Spin conditions in density-matrix bounds: HPO⁻ with O–P–H at 180°, (5e, 5o)

The model geometry is Cs, with these bond lengths in Å: P–O 1.56; P–H 1.52. Angle: H–P–O 107°. From there the angle O–P–H is set to 180°. H is the Coulomb Hamiltonian of 5 electrons in the 5 natural orbitals of a ²A″ CASSCF/cc-pVDZ solution, with 10 inner orbitals (8 a′, 2 a″) kept full. This finite model is defined by its integrals in double precision, and its lower bounds say nothing about the continuum.

Orbitals (Cs labels; main atomic weights):
1 (a′): σ(P–H); H 1s 64%, P 3p 25%
2 (a′): π(P–O); O 2p 60%, P 3p 29%
3 (a″): P 3pπ
4 (a′): π*(P–O); P 3p 56%, O 2p 37%
5 (a′): σ*(P–O, P–H); P 3p 41%, H 1s 24%, non-valence 28%

The determinant Φ with occupations |22100⟩ and unpaired spins up lies at −415.9607 hartree. E is H's lowest doublet eigenvalue, in millihartree (mEh) from there, and −E will be called the correlation energy. How much does each way of imposing the spin tighten the lower bound, and can the bounds order the doublet and the quartet of this H?

Energy bounds are rounded outwards (lower ones down, upper ones up). The gaps and percentages that follow come from the printed numbers, and are rounded up where marked ≤.

⟨H⟩ is linear in the one- and two-electron density matrices (the moments), so its minimum under conditions that every state obeys is a lower bound, here certified in interval arithmetic. The minimizing moments are called the optimum. With annihilators a, occupations n = a†a and their total N, ⟨B†B⟩ ≥ 0 for any linear combination B of monomials aa (D), a†a† (Q) or a†a (G). For aaa (T1) or a†aa (T2), the three-electron terms cancel in ⟨B†B + BB†⟩ ≥ 0. T2′ is ⟨B†B + CC†⟩ ≥ 0, where C is of type a†aa and B adds single annihilators to it.

Full CI (35 ²A″ functions) gives a state Ψ with the leading weights |22100⟩ 0.912, |20120⟩ 0.072, |02102⟩ 0.0055, |21110⟩ 0.0054, |02111⟩ 0.0020, |11102⟩ 0.00060 and occupations 1.982, 1.847, 1.000, 0.155, 0.017. Ψ proves E ≤ −60.484 and is numerically exact, so a lower bound's gap to that is its own slack. The lowest quartet (⁴A″, led by |21110⟩ 0.813, |12110⟩ 0.153) is at most 45.444 and the lowest sextet (⁶A″, led by |11111⟩ 1.00) is at most 644.1.

With only ⟨X(N − 5)⟩ = 0, for X = 1 or a†a, every spin is admitted. ⟨X(S_z − 1/2)⟩ = 0 admits every S ≥ 1/2. ⟨S²⟩ = 3/4 can also be put on spin-averaged moments. One can also fix ⟨S²⟩ together with any S_z of the doublet. In the top component, S_z = 1/2, which is Ψ's and has 3 ↑ and 2 ↓ electrons, ⟨S₋S₊⟩ = 3/4 − 1/2×3/2 = 0, so ⟨XS₊⟩ = 0 as well.

Lower bounds on E, with gaps over the correlation energy:
imposed | moments | DQG | DQG+T1 | DQG+T1+T2′ | seconds | ⟨S²⟩ at DQG
no spin | 118 | −63.49 (5.0%) | −60.918 (0.72%) | −60.491 (0.012%) | 0.03/0.04/0.2 | 0.90
S², averaged | 118 | −62.057 (2.6%) | −60.849 (0.60%) | −60.490 (0.0099%) | 0.03/0.04/0.1 | 0.75
S_z = 1/2 alone | 273 | −60.904 (0.69%) | −60.539 (0.091%) | −60.485 (≤ 0.0017%) | 0.06/0.1/0.6 | 0.75
S², S_z = 1/2, S₊ | 273 | −60.878 (0.65%) | −60.538 (0.089%) | −60.485 (≤ 0.0017%) | 0.07/0.1/0.6 | 0.75

The top component closes 75% of the averaged DQG gap.

Even in the top component, the DQG optimum violates T1, for example on orbitals 1 [σ(P–H)] and 3 [P 3pπ]. For B = a₃↓a₃↑a₁↑ (braces are anticommutators), {B†, B} = n₁↑n₃↑n₃↓ + (1−n₁↑)(1−n₃↑)(1−n₃↓) = 1 − n₁↑ − n₃↑ − n₃↓ + n₁↑n₃↑ + n₁↑n₃↓ + n₃↑n₃↓ has the rounded mean 0.0000 in Ψ, but −0.0006 in that optimum. Alone, this inequality gives E ≥ −60.872, closing 1.5% of the gap.

There too, the DQG optimum violates T2, for example on orbitals 3 [P 3pπ] and 5 [σ*(P–O, P–H)]. For B = a†₅↑a₃↓a₃↑, {B†, B} = n₃↑n₃↓(1−n₅↑) + (1−n₃↑)(1−n₃↓)n₅↑ = n₅↑ + n₃↑n₃↓ − n₃↑n₅↑ − n₃↓n₅↑ has the rounded mean 0.0000 in Ψ, but −0.0007 in that optimum. Alone, this inequality gives E ≥ −60.872, closing 1.5% of the gap.

With averaged moments, the DQG optimum violates T1, for example on orbitals 2 [π(P–O)], 3 [P 3pπ] and 4 [π*(P–O)]. Take B₁ = a₃↑a₂↓a₂↑ and B₂ = a₄↑a₃↓a₂↑.
rounded mean of | averaged Ψ | DQG
{B₁†, B₁} = n₂↑n₂↓n₃↑ + (1−n₂↑)(1−n₂↓)(1−n₃↑) = 1 − n₂↑ − n₂↓ − n₃↑ + n₂↑n₂↓ + n₂↑n₃↑ + n₂↓n₃↑ | 0.497 | 0.491
{B₂†, B₂} = n₂↑n₃↓n₄↑ + (1−n₂↑)(1−n₃↓)(1−n₄↑) | 0.005 | 0.001
{B₁†, B₂} = [n₂↑ + (1−n₂↑)]a†₂↓a†₃↑a₄↑a₃↓ = a†₂↓a†₃↑a₄↑a₃↓ | 0.037 | 0.059
In the last column the cross term's size exceeds the Cauchy–Schwarz limit √(0.491×0.001) = 0.022. For B = B₁ − 6B₂, ⟨B†B + BB†⟩ = 0.491 + 36×0.001 − 12×0.059 = −0.181, against 0.233 in the averaged Ψ.

The quartet is bounded with averaged moments and ⟨S²⟩ = 15/4. With the top component's bounds and the two trial energies, that encloses its height above the doublet.
conditions | quartet ≥ | at least | at most
DQG | 41.50 | 41.50 − (−60.484) = 101.984 | 45.444 − (−60.878) = 106.322
DQG+T1 | 44.858 | 44.858 − (−60.484) = 105.342 | 45.444 − (−60.538) = 105.982
DQG+T1+T2′ | 45.438 | 45.438 − (−60.484) = 105.922 | 45.444 − (−60.485) = 105.929
DQG proves that the doublet is the lower of the two in these orbitals, and the last rung pins the splitting to a width of 0.007, or 0.0066% of the trial energies' difference.